Quenched free energy of a disordered monomer–dimer gas on a ladder

Dimers cover bonds of an infinite two-leg ladder without sharing sites. A step adds a rung, with weight u for a dimer on it, and x for each dimer from it to the next rung. Steps are independently of type A with (x, u) = (2, 4) or B with (x, u) = (6, 6), with probabilities 3/4 and 1/4. Bound γ = lim ⟨ln Z⟩/N = −βf per step.

Bounds are rounded outwards (lower ones down, upper ones up), as are the least and greatest ratios below. Gaps come from the printed numbers.

The state is the number of dimers that reach forward, 0, 1 or 2. From the old state (row) to the new (column), the transfer matrices are A = [5 4 4; 1 2 0; 1 0 0] and B = [7 12 36; 1 6 0; 1 0 0].

By Jensen, averaging Z itself bounds γ from above: (3/4)A + (1/4)B = [11 12 24; 2 6 0; 2 0 0]/2 has the characteristic polynomial 2λ³ − 17λ² − 3λ + 72 and top eigenvalue 8.1411, so γ ≤ 2.0970. Multiplying each type's matrix by some c > 0 only adds ⟨ln c⟩ to γ, but can improve this annealed bound (Morita). Annealing shifts the types' frequencies to 0.613 and 0.387, and c = (2, 1) counters that. It gives [37 36 60; 7 18 0; 7 0 0]/4, with eigenvalue 13.0892, and subtracting (3/4) ln 2 leaves γ ≤ 2.0520. Such weights on runs of 2, 3 and 4 steps give 2.051386, 2.0513671 and 2.0513664. From below, ln Z is convex in the entries' logarithms, so each entry may be replaced by its geometric mean: [5.4388 5.2643 6.9282; 1 2.6321 0; 1 0 0] has eigenvalue 7.4584, and γ ≥ 2.0093.

End the product of matrices with the column e = (4, 1, 1), which doesn't change γ. A step M after the k steps W multiplies Z by a weighted mean of the ratios of WMe's components to We's, whatever came earlier. So the mean logarithms of the least and greatest ratio bound γ.
k = 0: Ae = (28, 6, 4): 4 to 7; Be = (76, 10, 4): 4 to 19. So ln 4 ≤ γ ≤ (3/4) ln 7 + (1/4) ln 19, or 1.386 ≤ γ ≤ 2.196.
k = 1: AAe = (180, 40, 28): 45/7 to 7; ABe = (436, 96, 76): 109/7 to 19; BAe = (412, 64, 28): 103/19 to 7; BBe = (796, 136, 76): 199/19 to 19. So (9/16) ln(45/7) + (3/16) ln(109/7) + (3/16) ln(103/19) + (1/16) ln(199/19) ≤ γ ≤ (3/4) ln 7 + (1/4) ln 19, or 2.025 ≤ γ ≤ 2.196.
k = 2: AAAe = (1172, 260, 180): 45/7 to 293/45; AABe = (2868, 628, 436): 109/7 to 239/15; ABAe = (2428, 540, 412): 103/19 to 45/8; ABBe = (4828, 1068, 796): 199/19 to 89/8; BAAe = (2748, 420, 180): 45/7 to 687/103; BABe = (6940, 1012, 436): 109/7 to 16.845; BBAe = (4660, 796, 412): 103/19 to 5.855; BBBe = (9940, 1612, 796): 199/19 to 12.488. The unrounded ratios give 2.025 ≤ γ ≤ 2.058.
k = 3: AAAAe = (7620, 1692, 1172): 6.501 to 293/45; AAABe = (18596, 4124, 2868): 1031/65 to 239/15; AABAe = (15948, 3508, 2428): 5.560 to 877/157; AABBe = (31596, 6964, 4828): 11.016 to 11.090; ABAAe = (16140, 3588, 2748): 299/45 to 687/103; ABABe = (40492, 8964, 6940): 83/5 to 16.845; ABBAe = (28132, 6252, 4660): 5.826 to 5.855; ABBBe = (59332, 13164, 9940): 12.289 to 12.488; BAAAe = (17804, 2732, 1172): 6.478 to 293/45; BAABe = (43308, 6636, 2868): 15.759 to 239/15; BABAe = (38308, 5668, 2428): 5.519 to 5.601; BABBe = (75268, 11236, 4828): 10.845 to 11.103; BBAAe = (30756, 5268, 2748): 33/5 to 687/103; BBABe = (76420, 13012, 6940): 16.346 to 16.845; BBBAe = (57004, 9436, 4660): 5.734 to 5.855; BBBBe = (117580, 19612, 9940): 11.828 to 12.488. The unrounded ratios give 2.0502 ≤ γ ≤ 2.0561.

Gaps are relative to the plain annealed bound's excess over the last row's midpoint, 0.0456.
k | sequences | γ ≥ | γ ≤ | gap | time
3 | 16 | 2.0502 | 2.0561 | 13% | <0.01 s
4 | 32 | 2.0504 | 2.0518 | 3.1% | <0.01 s
5 | 64 | 2.05129 | 2.05157 | 0.61% | <0.01 s
6 | 128 | 2.051323 | 2.051393 | 0.15% | <0.01 s
7 | 256 | 2.051361 | 2.051377 | 0.035% | <0.01 s
8 | 512 | 2.0513640 | 2.0513682 | 0.0092% | <0.01 s
10 | 2,048 | 2.05136615 | 2.05136642 | 0.00059% | 0.02 s

The periodic chain AABA = [3147 2244 1116; 689 508 244; 479 340 172] grows at 2.0614 per step, above γ. Long pure stretches, with eigenvalues 6.5033 and 12, give 2.0255, below γ.